One electron on the bare nuclei of C₂H₆P₂ (SMILES P/C=C\P)

The 10 nuclei of C₂H₆P₂ are fixed by this idealized Z-matrix, in bohr and degrees:
P1
C2 P1 3.5
C3 C2 2.55 P1 125
P4 C3 3.5 C2 125 P1 0
H5 P1 2.65 C2 98 C3 −135
H6 P1 2.7 C2 98 C3 −35
H7 C2 2.05 P1 117 H5 45
H8 C3 2.05 C2 117 P1 180
H9 P4 2.7 C3 98 C2 −35
H10 P4 2.65 C3 98 C2 −135
One nonrelativistic electron in ℝ³ has H = −½Δ − Σ Zᵢ/rᵢ in atomic units. We enclose the deepest levels of this ion, C₂H₆P₂⁴⁷⁺.

Bounds are rounded outwards (lower ones down, upper ones up). Percentages come from the printed numbers.

Near a nucleus Z, the other 9 attract by Φ + U₁ + U₂ + …, where the multipole Uₗ has the angular mean square (Mₗrˡ)²/(2l+1), so M₁ is the field. Its 1s level should be near e = −Z²/2 − Φ. Distances are shown rounded, but all sums use them unrounded.
P1: Φ = 6/3.5 + 6/5.38 + 15/6.57 + 1/2.65 + 1/2.7 + 1/4.79 + 1/7.22 + 1/5.45 + 1/8.54 ≈ 6.509, so e ≈ −119.009. The fields, 0.49 from C2, 0.35 from P4, 0.21 from C3, 0.14 from H5 and 5 more, combine to M₁ = 1.02; M₂ = 0.155 and M₃ = 0.059.
P4: Φ = 15/6.57 + 6/5.38 + 6/3.5 + 1/8.54 + 1/5.45 + 1/7.23 + 1/4.82 + 1/2.7 + 1/2.65 ≈ 6.508, so e ≈ −119.008. The fields, 0.49 from C3, 0.35 from P1, 0.21 from C2, 0.14 from H10 and 5 more, combine to M₁ = 1.02; M₂ = 0.155 and M₃ = 0.059.

Cutting space into disjoint balls and their exterior, with Neumann conditions, lowers every level. For a nucleus alone in a ball of radius d, the slopes of hydrogen's regular s and p solutions at Zd give floors, in units of Z²: P (d = 1) has its first two levels above −0.501×225 and −0.126×225; C (d = 0.7) has no level under −0.522×36; H (d = 0.6) has no level under −2.557. In P1's ball the others attract by at most Σ Z/(distance − 1) ≈ 6/2.5 + 6/4.38 + 15/5.57 + 1/1.65 + 1/1.7 + 1/3.79 + 1/6.22 + 1/4.45 + 1/7.54, which rounds up to 8.5. The exterior's potential is harmonic, so it is lowest on some ball's surface. For each ball, here are that attraction, the floors under its first two levels, and the floor under the potential on its surface.
ball | others | first | second | surface
P1, P4 | 8.5 | −121.3 | −36.9 | −23.5
C2, C3 | 13.8 | −32.6 | – | −22.4
H6 (the worst H) | 14.0 | −16.6 | – | −15.7
So at most 2 levels lie under ρ = −36.9, set by P1's second level, and the ground energy is at least −121.3, against −1152 for the united atom. The balls tried give no ρ a full hartree above the 1s levels of C, so those aren't enclosed.

With that count, Temple's lower bound lies about σ²/(−36.9 − e) under the energy of a trial function with variance σ². A plain 1s has σ² ≈ M₁²/Z² + 9M₂²/2Z⁴ + 45M₃²/Z⁶. The factor 1 + Σ Uₗ(1/(lZ²) + r/((l+1)Z)), over l ≤ L, cancels those multipoles and gains about 9M₁²/4Z⁴ + 15M₂²/2Z⁶ + 525M₃²/8Z⁸.
P1: σ² ≈ 1.02²/225 + 0.155²/11250 + 0.059²/253125 ≈ 0.0046, and with every remainder bounded it is at most 0.0047, costing 0.0047/82.1 = 5.7×10⁻⁵. Polarizing gains 4.6×10⁻⁵ + 1.6×10⁻⁸ + 8.9×10⁻¹¹, and leaves σ² ≤ 2.4×10⁻⁶, 3.0×10⁻⁸, 1.6×10⁻⁸ for L = 1, 2, 3.
P4: σ² ≈ 1.02²/225 + 0.155²/11250 + 0.059²/253125 ≈ 0.0046, and with every remainder bounded it is at most 0.0047, costing 0.0047/82.1 = 5.7×10⁻⁵. Polarizing gains 4.6×10⁻⁵ + 1.6×10⁻⁸ + 8.9×10⁻¹¹, and leaves σ² ≤ 2.4×10⁻⁶, 3.0×10⁻⁸, 1.6×10⁻⁸ for L = 1, 2, 3.

Lehmann's method treats the 2 functions together: if (H−λ)(H−ρ) is negative on the span of m of them, m levels lie between λ and ρ. Terms between sites are bounded by Cauchy–Schwarz. This and Ritz's upper bounds take 0.2 s of interval arithmetic. The table has each level's enclosure without polarization, its widths before rounding as L grows, and the best enclosure.
level | near | L=0 | widths at L=1, 2, 3 | best | width/Φ
1 | P1 | [−119.009153, −119.009096] | 3×10⁻⁸, 4×10⁻¹⁰, 2×10⁻¹⁰ | [−119.009142300, −119.009142299] | 2×10⁻⁸%
2 | P4 | [−119.007893, −119.007836] | 3×10⁻⁸, 3×10⁻¹⁰, 2×10⁻¹⁰ | [−119.007882821, −119.007882820] | 2×10⁻⁸%

Only the rounding of the Z-matrix makes Φ differ within {P1, P4}, which symmetry would make equivalent. To more digits P4's e is in [−119.0078368, −119.0078367], so level 2 lies between 4.60×10⁻⁵ and 4.62×10⁻⁵ below it. The balls' −121.3 was 1.9% too low.